Building a superpotential for a Song–Lin-type potential for bottomonium, one function at a time

In the continuum in three dimensions, H = −0.2∇² + V(r), in GeV and GeV⁻¹, for two quarks of mass 5, with V(r) = −0.9/√r + 0.5√r. Bound the lowest level E with ℓ = 2 and with ℓ = 4 by factorizing H. Errors are relative to the kinetic energy.

Bounds are rounded outwards (lower ones down, upper ones up). Errors come from the printed numbers, unless stated otherwise.

For ℓ = 2 and any φ(r), let A = d/dr − 3/r + φ. On reduced radial functions H = 0.2A†A + L, where L = V + 0.2(φ′ + 6φ/r − φ²), so E ≥ inf L (Barta), as A†A ≥ 0. If the solution of Au = 0 has a finite norm and energy, it gives the upper bound ⟨L⟩. Maximizing inf L is a convex problem. Of 29 candidate terms, each step adds the one that does best and can be rounded and proved in interval arithmetic, with near ties going to the shorter formula. A few of the others, picked by rank, are compared with it, using unrounded and uncertified optima. The tables give each step's bounds, L at a few radii, and the time to round and prove the lower bound. Errors are measured from the middle of the node count's interval.

1. Alone, r^(1/4) leaves an error of 6.3%. Using a constant instead would make it 2.3 times as large, and using 1/(10 + r) instead would make it 3.3 times as large. With φ = 1.05r^(1/4), L = 1.3125/r^(3/4) − 0.9/√r + 0.2795√r ≥ 0.532, tightest at r ≈ 2.4. Here u = r³ exp(−0.84r^(5/4)).
2. Adding r e^(−0.1r) removes 96% of the error. That gain would be 99% as large with r/√(25 + r²), 7.0% with 1/(5 + r) and under 1% with 1/r. With φ = 0.64r^(1/4) + 0.256r e^(−0.1r), L = 0.8/r^(3/4) − 0.9/√r + 0.41808√r + 0.3584e^(−0.1r) − 0.00512r e^(−0.1r) − 0.065536r^(5/4) e^(−0.1r) − 0.0131072r²e^(−0.2r) ≥ 0.55272, tightest at r ≈ 1.9 and 3.8. Here u = r³ exp(−0.512r^(5/4) + 25.6e^(−0.1r) + 2.56r e^(−0.1r)).
3. Adding r/(0.25 + r²) removes 63% of the error. That gain would be 87% as large with r e^(−2r), 14% with 1/(2 + r) and under 1% with 1/r. With φ = 0.74r^(1/4) + 0.21r e^(−0.1r) − 0.1027r/(0.25 + r²), φ′ = 0.185/r^(3/4) + 0.021(10 − r)e^(−0.1r) + 0.4108(1 + 2r)(2r − 1)/(1 + 4r²)² and L ≥ 0.55333, tightest at r ≈ 1.6 and 3.0.
4. Adding r e^(−0.04r²) removes 79% of the error. That gain would be 96% as large with r/√(100 + r²). With φ = 0.785r^(1/4) + 0.206r e^(−0.1r) − 0.1369r/(0.25 + r²) − 0.01795r e^(−0.04r²), φ′ = 0.19625/r^(3/4) + 0.0206(10 − r)e^(−0.1r) + 0.5476(1 + 2r)(2r − 1)/(1 + 4r²)² + 0.000718(2r² − 25)e^(−0.04r²) and L ≥ 0.553615, tightest at r ≈ 2.1 and 3.6.
5. Adding r e^(−0.01r²) removes 59% of the error. That gain would be 82% as large with r/(25 + r²). With φ = 0.725r^(1/4) + 0.325r e^(−0.1r) − 0.1063r/(0.25 + r²) − 0.02238r e^(−0.04r²) − 0.067806r e^(−0.01r²), φ′ = 0.18125/r^(3/4) + 0.0325(10 − r)e^(−0.1r) + 0.4252(1 + 2r)(2r − 1)/(1 + 4r²)² + 0.0008952(2r² − 25)e^(−0.04r²) + 0.00135612(r² − 50)e^(−0.01r²) and L ≥ 0.553659, tightest at r ≈ 1.3, 2.4 and 4.1.

A validated node count gives 0.553689136 < E < 0.553689137, with a kinetic energy near 0.344.
step | lower | error | upper | error | L(0.9) | L(1.7) | L(2.5) | L(3.4) | L(5) | time
1 | 0.532 | 6.3% | 0.5553 | 0.47% | 0.737 | 0.556 | 0.533 | 0.551 | 0.615 | 10 ms
2 | 0.55272 | 0.28% | 0.553700 | 0.0032% | 0.5757 | 0.55292 | 0.55323 | 0.55290 | 0.55573 | 40 ms
3 | 0.55333 | 0.10% | 0.5536929 | 0.0011% | 0.55591 | 0.55336 | 0.55342 | 0.55347 | 0.55988 | 70 ms
4 | 0.553615 | 0.022% | 0.55368944 | 0.000088% | 0.553651 | 0.553667 | 0.553634 | 0.553620 | 0.55494 | 0.1 s
5 | 0.553659 | 0.0088% | 0.55368925 | 0.000033% | 0.554155 | 0.553668 | 0.553659 | 0.553665 | 0.553773 | 0.2 s

Refitting without one term multiplies the final unrounded error by ∞ (r^(1/4)), 6.1 (r e^(−0.1r)), 13 (r/(0.25 + r²)), 7.8 (r e^(−0.04r²)) and 2.4 (r e^(−0.01r²)). At step 5 the dual optimum (uncertified), the lowest-energy distribution that these terms can't rule out, puts probabilities 0.148, 0.658 and 0.194 at r ≈ 1.28, 2.45 and 4.01. Its ⟨r⟩ ≈ 2.58 and ⟨V⟩ ≈ 0.210 compare with the true 2.58 and 0.210.

For ℓ = 4, L = V + 0.2(φ′ + 10φ/r − φ²).

1. Alone, r^(1/4) leaves an error of 4.6%. Using a constant instead would make it 2.1 times as large, and using 1/r^(1/4) instead would make it 3.2 times as large. With φ = 0.96r^(1/4), L = 1.968/r^(3/4) − 0.9/√r + 0.31568√r ≥ 0.876, tightest at r ≈ 3.8. Here u = r⁵ exp(−0.768r^(5/4)).
2. Adding r/(4 + r²) removes 95% of the error. That gain would be 98% as large with r/√(100 + r²). With φ = 1.21r^(1/4) − 1.78r/(4 + r²), L = 2.4805/r^(3/4) − 0.9/√r + 0.20718√r − 3.916/(4 + r²) + 0.86152r^(5/4)/(4 + r²) + 0.07832r²/(4 + r²)² ≥ 0.89195, tightest at r ≈ 2.9 and 4.9. Here u = r⁵ (4 + r²)^(0.89) exp(−0.968r^(5/4)).
3. Adding r/(1 + r²) removes 20% of the error. That gain would be 71% as large with r e^(−r²). With φ = 1.19r^(1/4) − 1.3r/(4 + r²) − 0.299r/(1 + r²), L = 2.4395/r^(3/4) − 0.9/√r + 0.21678√r − 0.6578/(1 + r²) + 0.142324r^(5/4)/(1 + r²) − 2.86/(4 + r²) + 0.6188r^(5/4)/(4 + r²) + 0.1017198r²/(1 + r²)² − 0.15548r²/((1 + r²)(4 + r²)) + 0.182r²/(4 + r²)² ≥ 0.89212, tightest at r ≈ 2.5 and 4.5.

A validated node count gives 0.89280762 < E < 0.89280763, with a kinetic energy near 0.363.
step | lower | error | upper | error | L(2) | L(3) | L(3.9) | L(5) | L(7) | time
1 | 0.876 | 4.6% | 0.8943 | 0.41% | 0.980 | 0.891 | 0.877 | 0.892 | 0.952 | 10 ms
2 | 0.89195 | 0.24% | 0.892829 | 0.0059% | 0.9030 | 0.89200 | 0.89238 | 0.89203 | 0.89693 | 40 ms
3 | 0.89212 | 0.19% | 0.8928161 | 0.0023% | 0.89543 | 0.89248 | 0.89240 | 0.89239 | 0.90076 | 60 ms

At step 3 the dual optimum (uncertified), the lowest-energy distribution that these terms can't rule out, puts probabilities 0.30 and 0.70 at r ≈ 2.64 and 4.56. Its ⟨r⟩ ≈ 3.98 and ⟨V⟩ ≈ 0.530 compare with the true 3.99 and 0.530.

These factorizations alone put the excitation energy between 0.33843 and 0.33916.